Free energy of the Blume–Emery–Griffiths model on the kagome lattice

The infinite kagome lattice has sites A, B and C in each cell (x,y). The bonds are A–B, A–B(−1,0), A–C, A–C(0,−1), B–C, B–C(1,−1) and their translates, where a bare letter means cell 0. Each site has a spin σ = +1, 0 or −1. The Boltzmann weight has a factor (1/2)^(σᵢσⱼ) · (1/3)^(σᵢ²σⱼ²) for each bond and (3/2)^(σᵢ²) for each site. Z sums these weights on a box of N sites with free boundaries. Bound p = lim (ln Z)/N, which is −βf per site.

Bounds are rounded outwards (lower ones down, upper ones up). Gaps and percentages come from the printed numbers.

Give the states +, 0, − independent probabilities (2/11, 7/11, 2/11) on every site. By Gibbs–Bogoliubov, p is at least any state's entropy plus its mean log weight, here 0.90754 + (32/121) ln(1/3) + (4/11) ln(3/2), so p ≥ 0.7644.

Order the sites by y, then x, then letter, and write the weight as a product of one factor W per site, which depends on that site and on a few earlier ones, its shield. Summing over the last site turns its W into a number R(shield), and so on backwards, so each site multiplies Z by between min R and max R. Moving a positive factor from some sites in one W to their translates in another leaves p unchanged, and can make R more even. Each site is numbered 0, and its shield 1, 2, … is the first k of its list.
A: B(−1,0), C(0,−1), C(1,−1), C(−1,0), C(2,−1), C(−2,0), C(3,−1)
B: A, C(1,−1), C(2,−1), C(−1,0), C(3,−1), C(−2,0), C(4,−1)
C: B, A, C(−1,0), C(2,−1), C(−2,0), C(1,−1), C(3,−1)
Shield states are listed up to reversing all spins.

With nothing moved, only the sites that interact with site 0 matter.
A: W = (1/2)^(σ₀σ₁ + σ₀σ₂) · (1/3)^(σ₀²σ₁² + σ₀²σ₂²) · (3/2)^(σ₀²), so R(++) = 1/24 + 1 + 2/3 = 41/24, R(+0) = R(0+) = 1/4 + 2 = 9/4, R(+−) = 2×1/6 + 1 = 4/3, R(00) = 2×3/2 + 1 = 4.
B: W = (1/2)^(σ₀σ₁ + σ₀σ₂) · (1/3)^(σ₀²σ₁² + σ₀²σ₂²) · (3/2)^(σ₀²), so R(++) = 1/24 + 1 + 2/3 = 41/24, R(+0) = R(0+) = 1/4 + 2 = 9/4, R(+−) = 2×1/6 + 1 = 4/3, R(00) = 2×3/2 + 1 = 4.
C: W = (1/2)^(σ₀σ₁ + σ₀σ₂) · (1/3)^(σ₀²σ₁² + σ₀²σ₂²) · (3/2)^(σ₀²), so R(++) = 1/24 + 1 + 2/3 = 41/24, R(+0) = R(0+) = 1/4 + 2 = 9/4, R(+−) = 2×1/6 + 1 = 4/3, R(00) = 2×3/2 + 1 = 4.
Hence 4/3 × 4/3 × 4/3 ≤ e^(3p) ≤ 4 × 4 × 4, and 0.287 ≤ p ≤ 1.387.

At k = 2, move factors from 1 of A to 0 of B; 2 of A to 0 of C; 1 of B to 0 of A; 2 of B to 0 of C; 2 of C to 0 of A; 1 of C to 0 of B and 1,2 of C to 0,1 of B.
A: W = (1/2)^(σ₀σ₁ + σ₀σ₂) · (1/3)^(σ₀²σ₁² + σ₀²σ₂²) · (3/2)^(σ₀²) · (7/5)^(−σ₀² + σ₁²) · (4/3)^(σ₂²) · (7/10)^(σ₀²), so R(++) = 7/180 + 28/15 + 28/45 = 91/36, R(+0) = 7/40 + 7/5 + 7/10 = 91/40, R(+−) = 2×7/45 + 28/15 = 98/45, R(0+) = 1/6 + 4/3 + 2/3 = 13/6, R(00) = 2×3/4 + 1 = 5/2.
B: W = (1/2)^(σ₀σ₁ + σ₀σ₂) · (1/3)^(σ₀²σ₁² + σ₀²σ₂²) · (3/2)^(σ₀²) · (5/7)^(σ₀² − σ₁²) · (4/3)^(σ₂²) · (7/10)^(σ₀²) · (12/11)^(σ₀σ₁), so R(++) = 0.042 + 1.867 + 0.570 = 2.479, R(+0) = 0.191 + 1.400 + 0.642 = 2.233, R(+−) = 0.1697 + 1.8667 + 0.1426 = 2.179, R(0+) = 0.167 + 1.333 + 0.667 = 2.167, R(00) = 2×0.750 + 1 = 2.500.
C: W = (1/2)^(σ₀σ₁ + σ₀σ₂) · (1/3)^(σ₀²σ₁² + σ₀²σ₂²) · (3/2)^(σ₀²) · (3/4)^(2σ₀²) · (10/7)^(σ₁² + σ₂²) · (11/12)^(σ₁σ₂), so R(++) = 0.0438 + 1.8707 + 0.7015 = 2.616, R(+0) = R(0+) = 0.2009 + 1.4286 + 0.8036 ≈ 2.433, R(+−) = 2×0.209 + 2.226 = 2.644, R(00) = 2×0.844 + 1 = 2.688.
Hence, rounding outwards, 13/6 × 2.166 × 2.433 ≤ e^(3p) ≤ 91/36 × 2.500 × 2.688, and 0.811 ≤ p ≤ 0.945.

Next, arbitrary moved factors are optimized for each side separately, the lower one by a local search. The upper bound is then the Markov entropy decomposition, which replaces the entropy per site by that of a site given its shield. Gaps are relative to Δ = p − 0.3924, the gain over uniformly random states, which is 0.475 at the midpoint of the best bounds.
k | shield states | p ≥ | p ≤ | gap/Δ | time
2 | 15 | 0.860 | 0.887 | 5.7% | 0.2 s
3 | 42 | 0.8669 | 0.8689 | 0.42% | 0.2 s
4 | 123 | 0.8672 | 0.8685 | 0.27% | 0.3 s
5 | 366 | 0.86752 | 0.86778 | 0.055% | 0.5 s
6 | 1,095 | 0.867659 | 0.867703 | 0.0093% | 4 s
7 | 3,282 | 0.8676699 | 0.8676774 | 0.0016% | 39 s

Adding C(1,−1) for A, C(2,−1) for B and C(−1,0) for C at k = 3 divides the gap by 14, while adding C(−1,0) for A, C(−1,0) for B and C(2,−1) for C at k = 4 removes 35% of it. The Bethe approximation, 0.8776, lies 2.1% of Δ above the best upper bound. At k = 5, the upper bound is 1.387 with nothing moved, 0.9526 with one-site factors, 0.86816 with pairs and 0.86778 with triples, as with all factors.

The local distribution that attains the k = 7 upper bound has, uncertified, ⟨σᵢσⱼ⟩ = −0.071, ⟨σᵢ²σⱼ²⟩ = 0.129 and ⟨σᵢ²⟩ = 0.415, against 0, 0.132 and 0.364 in the product state. With the weight (3/2)^(σᵢ²) changed to w^(σᵢ²), w = 150/101 gives p ≤ 0.8635533 and w = 303/200 gives p ≤ 0.8718129. As p is convex in ln w, with slope ⟨σᵢ²⟩, chords to p ≥ 0.8676699 prove 0.4137 ≤ ⟨σᵢ²⟩ ≤ 0.4164, averaged over sites.